Choosing N-representability conditions beyond P, Q and G: 11 electrons in 7 orbitals of S₃⁻ as a chain with spacing 2.05 Å and an angle of 160°

S₃⁻, as a chain with spacing 2.05 Å and an angle of 160°. It lies in the yz plane. We keep 11 electrons in 7 localized ROHF/cc-pVDZ orbitals of the doublet, and freeze the other 38. Filled in the mean field: 1 = σ(S1–S2), 2 = sp(S2), 3 = πx(S1–S2), 4 = πx(S2–S3), 5 = p(S1). Half filled: 6 = px(S1) − px(S2) + px(S3). Empty: 7 = σ*(S1–S2).

H = Σ h_pq E_pq + ½ Σ (pq|rs)(E_pq E_rs − δ_qr E_ps), where E_pq = a_p†a_q + b_p†b_q, and a and b annihilate up and down electrons. Our bounds are for this finite model, defined by these rounded integrals, with h_pq = h_qp, (pq|rs) = (qp|rs) = (rs|pq) and all others zero. Repulsion integrals under 8 were replaced by their mean field. All energies are in millihartree.
h11 = −3941, h22 = −3615, h33 = −3142, h44 = −2480, h55 = −3037, h66 = −2942, h77 = −3141, h12 = −286, h15 = −59, h17 = 121, h25 = −100, h27 = 113, h34 = −192, h36 = 116, h46 = 453
(11|11) = 548, (11|22) = 370, (11|33) = 364, (11|44) = 226, (11|55) = 341, (11|66) = 335, (11|77) = 434, (22|22) = 598, (22|33) = 271, (22|44) = 271, (22|55) = 234, (22|66) = 360, (22|77) = 326, (33|33) = 389, (33|44) = 176, (33|55) = 370, (33|66) = 282, (33|77) = 361, (44|44) = 389, (44|55) = 152, (44|66) = 282, (44|77) = 207, (55|55) = 452, (55|66) = 246, (55|77) = 365, (66|66) = 328, (66|77) = 303, (77|77) = 414
(12|12) = 19, (13|13) = 29, (15|15) = 16, (16|16) = 17, (17|17) = 98, (23|23) = 13, (24|24) = 13, (26|26) = 46, (27|27) = 23, (34|34) = 11, (35|35) = 20, (36|36) = 70, (37|37) = 18, (46|46) = 70, (57|57) = 19, (67|67) = 14
(11|12) = 34, (11|17) = −43, (11|25) = 15, (11|27) = −35, (11|34) = 26, (11|36) = −22, (11|46) = −74, (22|12) = 14, (22|15) = 20, (22|17) = −84, (22|27) = 9, (22|34) = 41, (22|36) = −80, (22|46) = −80, (33|12) = 16, (33|17) = 39, (33|27) = −25, (33|36) = 53, (33|46) = −56, (44|17) = −43, (44|27) = 16, (44|36) = −56, (44|46) = 53, (55|12) = 11, (55|17) = 71, (55|27) = −26, (55|36) = 71, (55|46) = −45, (66|12) = 14, (66|17) = −44, (66|34) = 21, (66|36) = −41, (66|46) = −41, (77|12) = 18, (77|17) = 15, (77|27) = −25, (77|34) = 10, (77|36) = 18, (77|46) = −58
(12|17) = −10, (12|27) = −18, (12|46) = −8, (13|16) = −13, (13|23) = 8, (13|26) = −16, (13|37) = 8, (13|67) = 17, (15|57) = 14, (16|23) = −9, (16|26) = 15, (16|37) = 9, (16|67) = −10, (17|34) = −20, (17|36) = 62, (17|46) = 14, (23|24) = 12, (23|26) = −23, (24|26) = −23, (26|67) = −9, (34|36) = −20, (34|46) = −20, (35|56) = 10

How cheaply can we bound the energy E of the lowest doublet to within 0.5? The variational 2-RDM (two-electron reduced density matrix) lower bound, or bootstrap, is a semidefinite program. Its unknowns are the one- and two-body moments (expectation values), and it minimizes ⟨H⟩ under conditions that the true state meets. The moments that it finds, the minimizer, need not be those of any state. They can be taken real, and averaged over spin rotations and the changes of orbitals' signs that leave H unchanged. For an open shell, averaging over rotations makes the program smaller but the bound weaker. We start with the sum rules ⟨N⟩ = 11, ⟨E_pq N⟩ = 11⟨E_pq⟩ and ⟨S²⟩ = ¾, and with ⟨O†O⟩ ≥ 0 for every O that removes two electrons (the P condition), adds two (Q) or moves one (G). At each step we try further conditions, going on to larger ones, up to a limit, if none gains much. We shortlist them by their results, and from that list keep the cheapest that meets the target, or else the cheapest that gains at least two thirds as much as the best.

For orbital 1, say, α1 = a1†a1, β1 = b1†b1, α1′ = 1 − α1, n1 = E11, m1 = 2 − n1, q1 = n1 − 1, S1 is its spin, and z1 and s1 project on zero and single occupation. A configuration lists the number of electrons in each orbital. The upper bound comes from a truncated configuration-interaction (CI) trial state, here CI in the configurations 2222210, 1212221, 2212220, 0222212, 2112221, 2221220, 2222012, 2202212, 1222211, 2122211, 2022212 and 1122212, at −19349.73. Its main configurations, with their weights rounded down, are 2222210 96.7%, 1212221 1.3%, 2212220 0.75%, 0222212 0.54%, 2112221 0.16%, 2221220 0.15%. We build several such states with the help of full CI, which is affordable here, and pick one with a small error. Full CI also guides the search, by showing how much is left to gain. Numbers are computed in floating point unless they are called proved. Proved bounds are rounded outwards. Unproved energies and gains can be off by 1 in their last digit, as we round them so that they add up. Working uses the printed numbers, an expectation value given without working uses the unrounded moments, and a 0 may be a small number rounded.

Step 1. P, Q and G give −19351.28, which leaves a gap of 1.55. We show a few of the moments, rounded, in units of 10⁻⁵. We mostly pick ones that differ a lot from the trial state's, or that a test below depends on.
moment | meaning | trial state | minimizer
m1n7 | holes in σ(S1–S2) times electrons in σ*(S1–S2) | 3642 | 4165
m3n7 | holes in πx(S1–S2) times electrons in σ*(S1–S2) | 1778 | 2149
S1·S3 | spin correlation of σ(S1–S2) and πx(S1–S2) | −232 | −420
S1·S6 | spin correlation of σ(S1–S2) and orbital 6 | 18 | 300
S5·S6 | spin correlation of p(S1) and orbital 6 | 0 | 35
E71 | an electron from σ(S1–S2) to σ*(S1–S2) | 4264 | 4151
E61E73 | electrons from σ(S1–S2) to orbital 6 and from πx(S1–S2) to σ*(S1–S2) | 5206 | 3762
Against the trial state, the minimizer changes the terms of H that move no electrons by +2.88. Among the others, it saves most on moving two electrons from σ(S1–S2) and πx(S1–S2) to orbital 6 and σ*(S1–S2) (−1.12), then an electron from σ(S1–S2) to σ*(S1–S2) (−0.71), then a pair from σ(S1–S2) to σ*(S1–S2) (−0.71).

Erdahl's T1 condition is ⟨O†O + OO†⟩ ≥ 0 for any sum O of products of three annihilators. The three-body terms cancel. T2 is like T1, but for products of a creator followed by two annihilators. The negative eigenvalues of the whole T1 matrix, over spin orbitals, add up to −877 in those units, with most weight on products of the orbitals 377 (31%), 177 (29%), 167 (10%) and 277 (8%). Those of T2 add up to −9751, led by 7†17 (8%), 1†37 (5%), 3†17 (5%) and 7†37 (4%).

To find the numbered tests, we scan thousands of simple inequalities at the minimizer, and pick a few that it breaks, favouring short ones with a large estimated gain. For contrast, we sometimes add one that it meets.

(1) While orbital 6 holds one electron, the other orbitals have spin 0 or 1, to make ½ in all. Then S6·S = ½(S² + S6² − (S − S6)²) is ¾ or −¼. So S6·S ≤ ¾ s6.
⟨S6·S⟩ = ⟨¾ s6 + S1·S6 + S2·S6 + S3·S6 + S4·S6 + S5·S6 + S6·S7⟩ = ¾(97296) + 300 + (−5) + (−34) + 0 + 35 + (−153) = 73115
⟨¾ s6 − S6·S⟩ = ¾(97296) − 73115 = −143, which is impossible. The trial state gives 45. Mixing in 143/188 ≈ 76% of the trial state would repair it, so alone it can close at most that much of the gap.

(2) Let T = S1 + S5 + S7, the spin of σ(S1–S2), p(S1) and σ*(S1–S2), and X = s1 − s5 − s7. If just 1 is singly occupied, X = 1 and a spin is left over, so T² ≥ ¾. Otherwise X ≤ 0. So T² ≥ ¾X.
⟨T² − ¾X⟩ = ⟨(3/2) s5 + (3/2) s7 + 2 S1·S5 + 2 S1·S7 + 2 S5·S7⟩ = (3/2)(18) + (3/2)(1431) + 2(4) + 2(−1017) + 2(−2) = 143.5, so it holds. The trial state gives 429.

(3) X = α1′ + α2′ + α3′ + β5′ − α7 takes integer values, so X(X − 1) ≥ 0.
⟨½X(X − 1)⟩ = ⟨α7 + α1′α2′ + α1′α3′ + α1′β5′ − α1′α7 + α2′α3′ + α2′β5′ − α2′α7 + α3′β5′ − α3′α7 − β5′α7⟩ = 1773 + 2 + 252 + 6 − 1380 + 46 + 11 − 212 + 7 − 425 − 135 = −55, which is impossible. The trial state gives 15. So alone it can close at most 55/70 ≈ 79% of the gap.

Braces limit O to some orbitals. Three sets in braces give the orbitals for each of O's three factors. We can ask that a few orbitals have a positive reduced density matrix, with only the electron numbers and spins that the other orbitals can complete. Its higher moments are new unknowns, shared with any other condition on those orbitals.
A condition's cost is its number of Lagrange multipliers: one for an equation or inequality, and r(r + 1)/2 for each spin block with r rows, which makes 3724 for P, Q and G. Its least eigenvalue is that of its matrix at the current minimizer, in the moments' units, with a row for each distinct product of operators. Its gain is the rise in the bound when we add it and solve again. A density matrix has a row for each allowed state. Higher moments are chosen to make the least eigenvalue as large as possible, even where kept conditions share them.
To search for good orbitals for a type of condition, we estimate the gains of many choices, solve with up to three of the most promising, and list the best. Other candidates may just take the orbitals of a numbered test. In all we solve with 15 conditions, and list 9.
condition | cost | least eigenvalue | gain
(1) alone | 1 | – | 0.07
(3) alone | 1 | – | 0.08
(1) for every choice of orbitals | 7 | – | 0.08
density matrix of {1,6,7} | 70 | −56 | 0.29
T1 on {7}{1,2,7}{3,6,7} | 88 | −34 | 0.01
(2) for every choice of orbitals | 105 | – | 0.00
density matrices of {1,2,7}, {1,3,7} and {1,6,7} | 210 | −56 | 0.41
T1 on {1,2,6,7} | 220 | −12 | 0.00
T2 on {1,3,6,7}†{1}{1,2,3,7} | 484 | −179 | 0.28
We keep the density matrix of {1,6,7}, and the gap falls to 1.26.

Step 2.
moment | meaning | trial state | minimizer
n7 | electrons in σ*(S1–S2) | 3130 | 3514
z5 | p(S1) empty | 78 | 128
S1·S3 | spin correlation of σ(S1–S2) and πx(S1–S2) | −232 | −361
S5·S6 | spin correlation of p(S1) and orbital 6 | 0 | 36
E61E73 | electrons from σ(S1–S2) to orbital 6 and from πx(S1–S2) to σ*(S1–S2) | 5206 | 4355

The negative eigenvalues of T1 add up to −306, led by 377 (41%), 177 (34%), 277 (16%) and 577 (3%). Those of T2 add up to −5793, led by 1†37 (5%), 3†17 (5%), 7†17 (5%) and 3†27 (4%).

(4) The spin of orbital 6 can couple to p(S1) only while that holds one electron, and S5·S6 is −¾ in a singlet and ¼ in a triplet. So S5·S6 ≤ ¼ s5.
⟨¼ s5 − S5·S6⟩ = ¼(14) − 36 = −32.5, which is impossible. The trial state gives 0.

(5) Let T = S4 + S5, the spin of πx(S2–S3) and p(S1), and R = S − T. They must couple to spin ½, so T·S = ½(S² + T² − R²) is 0 if T² = 0, and otherwise has these ranges: T² = ¾, −¼ to ¾; T² = 2, −½ to 1. So T² − T·S ≥ 0.
⟨T·R⟩ = ⟨S1·S4 + S2·S4 + S3·S4 + S4·S6 + S4·S7 + S1·S5 + S2·S5 + S3·S5 + S5·S6 + S5·S7⟩ = 3 + 1 + 0 + 0 + (−4) + 3 + 5 + 12 + 36 + 0 = 56
With T·S = T² + T·R, ⟨T² − T·S⟩ = ⟨−T·R⟩ = −56, which is impossible. The trial state gives 0.

We solve with 28 conditions, and list 12. From a long list like this one we also drop some at random, but never the best of all.
condition | cost | least eigenvalue | gain
(5) for every choice of orbitals | 21 | – | 0.03
(4) for every choice of orbitals | 42 | – | 0.02
density matrices of {2,5,6}, {3,5,6} and {5,6,7} | 210 | −10 | 0.10
density matrices of {1,2,7}, {1,3,7} and {1,6,7} | 210 | −9.9 | 0.12
T1 on {1,2,3,4} | 220 | 96788 | 0.00
density matrices of {2,5,6}, {3,5,6}, {4,5,6} and {5,6,7} | 280 | −10 | 0.10
T2 on {1,3,6,7}†{1}{1,2,3,7} | 484 | −46 | 0.09
density matrices of {1,2,3,7} and {1,3,6,7} | 594 | −18 | 0.41
T1 on {1,2,3,5,7} | 875 | −45 | 0.02
T2 on {1,2,3,7}†{1,7}{1,3,6} | 1200 | −95 | 0.14
T1 on {1,2,3,5,6,7} | 2695 | −69 | 0.04
T2 on {1,2,3,6,7}†{1,3,6}{1,3,7} | 2950 | −119 | 0.17
We keep the density matrices of {1,2,3,7} and {1,3,6,7}, and the gap falls to 0.85.

Step 3.
moment | meaning | trial state | minimizer
n7 | electrons in σ*(S1–S2) | 3130 | 3400
m2m5 | holes in sp(S2) times holes in p(S1) | 0 | 122
m5q6 | holes in p(S1) times excess electrons in orbital 6 | 0 | 178
E52² | a pair from sp(S2) to p(S1) | 105 | 170
E71E64 | electrons from σ(S1–S2) to σ*(S1–S2) and from πx(S2–S3) to orbital 6 | 0 | −2253

The negative eigenvalues of T1 add up to −136, led by 277 (45%), 177 (26%), 377 (18%) and 577 (8%). Those of T2 add up to −2492, led by 5†27 (6%), 2†57 (6%), 2†56 (5%) and 1†27 (4%).

(6) An orbital that is empty or doubly occupied acts as a spin ½ (Anderson's pseudospin), which adding a pair flips. W = ¼[(n2 − 1)(n5 − 1) + (E25² + E52²)] is a product of the pseudospins of sp(S2) and p(S1). It is ¼ or −¾ if neither is singly occupied, and otherwise 0. So W ≤ ¼(1 − s2).
⟨¼(1 − s2) − W⟩ = ⟨¼ m5 + ½ z2 − ¼ m2m5 − ½ E52²⟩ = ¼(261) + ½(66) − ¼(122) − ½(170) = −17.25, which is impossible. The trial state gives 4.1. So alone it can close at most 17.25/21.35 ≈ 81% of the gap.

T2′ extends T2 by letting each of its two squares add its own single annihilators, on any of the same orbitals, to O. Doublet or quartet limits O to that spin.
We solve with 12 conditions, and list 10.
condition | cost | least eigenvalue | gain
(6) alone | 1 | – | 0.02
density matrix of {2,5} | 14 | −10 | 0.02
density matrices of {1,2,5}, {2,3,5}, {2,5,6} and {2,5,7} | 280 | −7.2 | 0.08
T1 on {1,2}{1,3,5,7}{2,3,5,7} | 573 | −31 | 0.03
T2 on {1,2,5,7}†{3,6}{1,2,5,7} | 2608 | −44 | 0.09
T2 on {1,2,3,6,7}†{1,3,6}{1,3,7} | 2950 | 4.7 | 0.00
quartet T2 on {1,2,3,4,5,6,7}†{1,3,5,6,7}{2,3,5,6,7} | 5565 | −29 | 0.10
all of T1 | 6958 | −34 | 0.03
T2 on {1,2,3,5,6,7}†{1,2,7}{1,2,3,5,6,7} | 15831 | −51 | 0.18
T2′ on {1,2,5,6,7}†{1,2,3,5,7}{1,2,3,5,6,7} | 20428 | −122 | 0.27
The last addition has cut the gain of T2 on {1,2,3,6,7}†{1,3,6}{1,3,7} from 0.17 to 0.00. We keep T2 on {1,2,3,5,6,7}†{1,2,7}{1,2,3,5,6,7}, and the gap falls to 0.67.

Step 4. The unit is now 10⁻⁴.
moment | meaning | trial state | minimizer
n7 | electrons in σ*(S1–S2) | 313 | 335
q6 | excess electrons in orbital 6 | 238 | 259
s6 | orbital 6 singly occupied | 9762 | 9740
E71² | a pair from σ(S1–S2) to σ*(S1–S2) | −1459 | −1497
E71E64 | electrons from σ(S1–S2) to σ*(S1–S2) and from πx(S2–S3) to orbital 6 | 0 | −250
Against the trial state, the minimizer changes the terms of H that move no electrons by +1.43. Among the others, it saves most on moving two electrons from σ(S1–S2) and πx(S2–S3) to orbital 6 and σ*(S1–S2) (−0.70), then a pair from σ(S1–S2) to σ*(S1–S2) (−0.37), then an electron from σ(S1–S2) to sp(S2) (−0.24).

The negative eigenvalues of T2 add up to −60, led by 2†57 (6%), 1†17 (6%), 6†37 (5%) and 5†57 (5%).

We solve with 5 conditions, and list 4.
condition | cost | least eigenvalue | gain
density matrices of {1,2,4}, {1,2,5}, {1,2,6} and {1,3,4} | 280 | −0.17 | 0.02
density matrix of {1,2,6,7} | 297 | −0.22 | 0.10
T2 on {1,2,3,5,7}†{1,2,3,5,6,7}{1,2,3,5,6,7} | 19140 | −1.6 | 0.03
T2′ on {1,2,5,6,7}†{1,2,3,5,7}{1,2,3,5,6,7} | 20428 | −4.9 | 0.09
We keep the density matrix of {1,2,6,7}, and the gap falls to 0.57.

We stop here, as the bound is within 0.3 of the exact energy.

These four additions cost 16792, and fall short of the target. Leaving out each addition in turn would lose 0.00, 0.12, 0.01 and 0.10. For comparison, P, Q and G would leave 1.36 with all of T1 at a cost of 6958, or 0.38 with all of T2′ at a cost of 74781.

For the member of the multiplet with Sz = S, which S₊ annihilates, instead of the average over rotations, P, Q and G alone would cost 10675 and leave an energy gap of 0.71.

For the conditions that we kept, the Lagrange multipliers write H as a constant plus terms with nonnegative expectation values (a sum-of-squares certificate, too long to print). Rounding them and the trial state, checking in exact arithmetic and rounding the result outwards proves −19350.31 ≤ E ≤ −19349.73.
Evaluating the certificate in the trial state shows where the remaining gap is, rounded so as to add up: 0.17 in Q, 0.27 in G, 0.05 in the density matrices of {1,2,3,7} and {1,3,6,7}, 0.04 in T2 on {1,2,3,5,6,7}†{1,2,7}{1,2,3,5,6,7} and 0.04 in the density matrix of {1,2,6,7}. The other conditions have under 0.01 each. Full CI gives −19350.07, so 0.34 of the gap is the trial state's own error.